Where Temple's bound loses for ¹Σg⁺, ³Σu⁺ and ¹Σu⁺ in Li₂H₂⁶⁺ (line with spacings R, 2R and R, R = 1.25 bohr)

Two electrons move in the continuum around fixed nuclei: H(1), Li(1), Li(2) and H(2) lie on a line in that order, with spacings R, 2R and R, where R = 1.25. In atomic units Ĥ = h₁ + h₂ + 1/r₁₂, with h = −∇²/2 − 1/r_H(1) − 3/r_Li(1) − 3/r_Li(2) − 1/r_H(2). Energies omit the nuclear repulsion, 2·3/1.25 + 9/2.5 + 2·3/3.75 + 1/5 = 10.2. The point group is D∞h, of whose rotations about the z axis only multiples of 45° are used to sort the states. In each of the sectors ¹Σg⁺ (totally symmetric), ³Σu⁺ (transforming like z) and ¹Σu⁺, the levels are E₀ ≤ E₁ ≤ …, with each multiplet counted once. How is a trial function's residual spread over kinetic energy, and what does weighting it gain?

Bounds are rounded outwards (lower ones and ρ down, upper ones up), and gaps and percentages come from the printed numbers. Gaps, w and w·m are rounded up, and shares of ‖r‖² down.

Certified lower bounds on the levels of h include −6.796 (1σg), −6.753 (1σu), −3.682 (2σg) and −3.316 (2σu). Their sums bound the levels of Ĥ, as the repulsion is positive. Bazley's projection, 1/r₁₂ ≥ (Q r₁₂ Q)⁻¹ with Q spanned by the pairs of 31 orbitals, restores part of it:

sector | some low configurations without repulsion | Bazley's E₀ ≥ | Bazley's E₁ ≥
¹Σg⁺ | (1σg)² −13.592, (1σu)² −13.506, 1σg 2σg −10.478 | −13.155 | −11.985
³Σu⁺ | 1σg 1σu −13.549, 1σu 2σg −10.435, 1σg 2σu −10.112 | −13.153 | −9.913
¹Σu⁺ | 1σg 1σu −13.549, 1σu 2σg −10.435, 1σg 2σu −10.112 | −11.988 | −9.907

For a normalized ψ of K symmetrized correlated Gaussians, λ = ⟨Ĥ⟩ is an upper bound and r = (Ĥ − λ)ψ is the residual. If λ < ρ ≤ E₁, then (Ĥ − E₀)(Ĥ − ρ) ≥ 0, which gives Temple's E₀ ≥ λ − ‖r‖²/(ρ − λ). Even with half its kinetic energy, h is certified to stay above −14. So with T the electrons' kinetic energy and any s > 0, Ĥ + c ≥ (T + s)/2 for c = 28 + s/2. Dividing the product by Ĥ + c discounts the residual's short wavelengths, and gives the weighted bound E₀ ≥ λ − μ(ρ + c)/(ρ − λ) for a certified μ ≥ 2⟨r|(T + s)⁻¹|r⟩. Both norms are rounded up far enough to cover the rounding of λ.

Both norms come from m(t) = ⟨r|exp(−tT)|r⟩, in which kinetic energies above about 1/t are damped: ‖r‖² = m(0), and μ must be at least 2∫exp(−st)m(t)dt over t > 0. That integrand is convex, so trapezoids overestimate it, and any μ ≥ Σ w·m will do. The weight w is exp(−st) times the lengths of the intervals beside t, with 2/s for the unbounded one. Each sector's first table has m for several bases, and that sum for the largest, all rounded up. Its second compares some smaller bases' gaps with their error, estimated by the height δ of their λ above the best one.

¹Σg⁺ has ρ = −11.985, s = 5 and c = 30.5:

t | m, K = 8 | m, K = 32 | m, K = 128 | w | w·m
0 | 13.7 | 2.93 | 0.492 | 2.00×10⁻⁷ | 9.84×10⁻⁸
2×10⁻⁷ | not computed | not computed | 0.0989 | 1.00×10⁻⁶ | 9.89×10⁻⁸
1×10⁻⁶ | not computed | not computed | 0.0226 | 4.80×10⁻⁶ | 1.09×10⁻⁷
5×10⁻⁶ | not computed | not computed | 0.00654 | 1.90×10⁻⁵ | 1.25×10⁻⁷
2×10⁻⁵ | not computed | 0.285 | 0.00218 | 9.50×10⁻⁵ | 2.08×10⁻⁷
0.0001 | 4.23 | 0.0910 | 0.000617 | 0.000480 | 2.97×10⁻⁷
0.0005 | 1.03 | 0.0283 | 0.000178 | 0.00190 | 3.39×10⁻⁷
0.002 | 0.288 | 0.00867 | 5.36×10⁻⁵ | 0.00941 | 5.05×10⁻⁷
0.01 | 0.0708 | 0.00192 | 1.20×10⁻⁵ | 0.0457 | 5.49×10⁻⁷
0.05 | 0.0154 | 0.000393 | 1.89×10⁻⁶ | 0.148 | 2.80×10⁻⁷
0.2 | 0.00283 | 5.84×10⁻⁵ | 2.35×10⁻⁷ | 0.203 | 4.78×10⁻⁸

The sum is at most 2.66×10⁻⁶. With μ = 2.66×10⁻⁶ and λ = −13.1420104 the gap is 2.66×10⁻⁶·18.515/1.1570104 ≤ 0.0000426, against Temple's 0.492/1.1570104 ≤ 0.426. So E₀ ∈ [−13.1420530, −13.1420104].

K | λ | δ | ‖r‖² | μ | Temple gap/δ | weighted gap/δ
1 | −12.279 | 0.863 | 50.4 | 1.52 | 199 | 111
2 | −12.940 | 0.202 | 43.8 | 0.430 | 227 | 41
4 | −13.090 | 0.0520 | 29.1 | 0.112 | 506 | 36
16 | −13.1404 | 0.00161 | 7.49 | 0.00354 | 4026 | 35
32 | −13.14185 | 0.000160 | 2.93 | 0.000424 | 15830 | 42

³Σu⁺ has ρ = −9.913, s = 10 and c = 33:

t | m, K = 8 | m, K = 32 | m, K = 128 | w | w·m
0 | 13.6 | 2.38 | 0.453 | 2.00×10⁻⁷ | 9.06×10⁻⁸
2×10⁻⁷ | not computed | not computed | 0.0741 | 1.00×10⁻⁶ | 7.41×10⁻⁸
1×10⁻⁶ | not computed | not computed | 0.0126 | 4.80×10⁻⁶ | 6.05×10⁻⁸
5×10⁻⁶ | not computed | 0.467 | 0.00369 | 1.90×10⁻⁵ | 7.02×10⁻⁸
2×10⁻⁵ | not computed | 0.136 | 0.00136 | 9.50×10⁻⁵ | 1.30×10⁻⁷
0.0001 | 4.19 | 0.0475 | 0.000341 | 0.000480 | 1.64×10⁻⁷
0.0005 | 1.01 | 0.0155 | 9.78×10⁻⁵ | 0.00190 | 1.86×10⁻⁷
0.002 | 0.283 | 0.00451 | 3.35×10⁻⁵ | 0.00932 | 3.13×10⁻⁷
0.01 | 0.0689 | 0.00122 | 7.82×10⁻⁶ | 0.0435 | 3.41×10⁻⁷
0.05 | 0.0146 | 0.000286 | 1.22×10⁻⁶ | 0.116 | 1.42×10⁻⁷
0.2 | 0.00263 | 4.05×10⁻⁵ | 1.64×10⁻⁷ | 0.0474 | 7.78×10⁻⁹

The sum is at most 1.58×10⁻⁶. With μ = 1.58×10⁻⁶ and λ = −13.1404515 the gap is 1.58×10⁻⁶·23.087/3.2274515 ≤ 0.0000114, against Temple's 0.453/3.2274515 ≤ 0.141. So E₀ ∈ [−13.1404629, −13.1404515].

K | λ | δ | ‖r‖² | μ | Temple gap/δ | weighted gap/δ
2 | −12.940 | 0.200 | 43.8 | 0.393 | 72 | 15
4 | −13.089 | 0.0515 | 29.1 | 0.104 | 178 | 15
8 | −13.1343 | 0.00615 | 13.6 | 0.0128 | 686 | 15
16 | −13.1394 | 0.00105 | 6.17 | 0.00227 | 1821 | 15
32 | −13.14035 | 0.000102 | 2.38 | 0.000217 | 7230 | 15

¹Σu⁺ has ρ = −9.907, s = 10 and c = 33:

t | m, K = 16 | m, K = 64 | m, K = 256 | w | w·m
0 | 7.72 | 1.30 | 0.288 | 2.00×10⁻⁷ | 5.76×10⁻⁸
2×10⁻⁷ | not computed | not computed | 0.0310 | 1.00×10⁻⁶ | 3.10×10⁻⁸
1×10⁻⁶ | not computed | not computed | 0.00555 | 4.80×10⁻⁶ | 2.67×10⁻⁸
5×10⁻⁶ | not computed | 0.144 | 0.00152 | 1.90×10⁻⁵ | 2.89×10⁻⁸
2×10⁻⁵ | not computed | 0.0561 | 0.000593 | 9.50×10⁻⁵ | 5.64×10⁻⁸
0.0001 | 1.46 | 0.0199 | 0.000203 | 0.000480 | 9.75×10⁻⁸
0.0005 | 0.420 | 0.00582 | 6.02×10⁻⁵ | 0.00190 | 1.15×10⁻⁷
0.002 | 0.157 | 0.00197 | 1.99×10⁻⁵ | 0.00932 | 1.86×10⁻⁷
0.01 | 0.0435 | 0.000546 | 5.09×10⁻⁶ | 0.0435 | 2.22×10⁻⁷
0.05 | 0.00811 | 8.77×10⁻⁵ | 8.25×10⁻⁷ | 0.116 | 9.57×10⁻⁸
0.2 | 0.00127 | 9.19×10⁻⁶ | 8.30×10⁻⁸ | 0.0474 | 3.94×10⁻⁹

The sum is at most 9.21×10⁻⁷. With μ = 9.24×10⁻⁷ and λ = −11.8197898 the gap is 9.24×10⁻⁷·23.093/1.9127898 ≤ 0.0000112, against Temple's 0.288/1.9127898 ≤ 0.151. So E₀ ∈ [−11.8198010, −11.8197898].

K | λ | δ | ‖r‖² | μ | Temple gap/δ | weighted gap/δ
1 | −11.034 | 0.786 | 40.7 | 1.18 | 46 | 31
2 | −11.615 | 0.205 | 36.1 | 0.366 | 103 | 24
4 | −11.749 | 0.0708 | 25.6 | 0.123 | 196 | 22
8 | −11.804 | 0.0158 | 13.0 | 0.0272 | 434 | 21
16 | −11.8164 | 0.00339 | 7.72 | 0.00663 | 1193 | 24

At most 2.72 m(t) of ‖r‖² can lie at kinetic energies T < 1/t, so the rest lies higher. That share is shown for the largest basis, using a lower bound on its ‖r‖². The table also gives the factors by which the error and the two norms fall as K grows, and the enclosure's width relative to the ionization energy (the ion's ground energy, from a separate trial function, less this level's upper bound: −6.791 + 13.142 = 6.351 for ¹Σg⁺, −6.791 + 13.140 = 6.349 for ³Σu⁺, −6.791 + 11.819 = 5.028 for ¹Σu⁺).

sector | share of ‖r‖² | K | δ falls by | μ by | ‖r‖² by | width | seconds for the largest basis
¹Σg⁺ | 1 − 2.72·0.0226/0.490 ≥ 87% at T > 1000000 | 4 → 32 | 325 | 264 | 9.9 | 0.00067% | 13
³Σu⁺ | 1 − 2.72·0.0126/0.451 ≥ 92% at T > 1000000 | 8 → 32 | 60 | 59 | 5.7 | 0.00018% | 13
¹Σu⁺ | 1 − 2.72·0.0310/0.287 ≥ 70% at T > 5000000 | 4 → 16 | 21 | 19 | 3.3 | 0.00022% | 49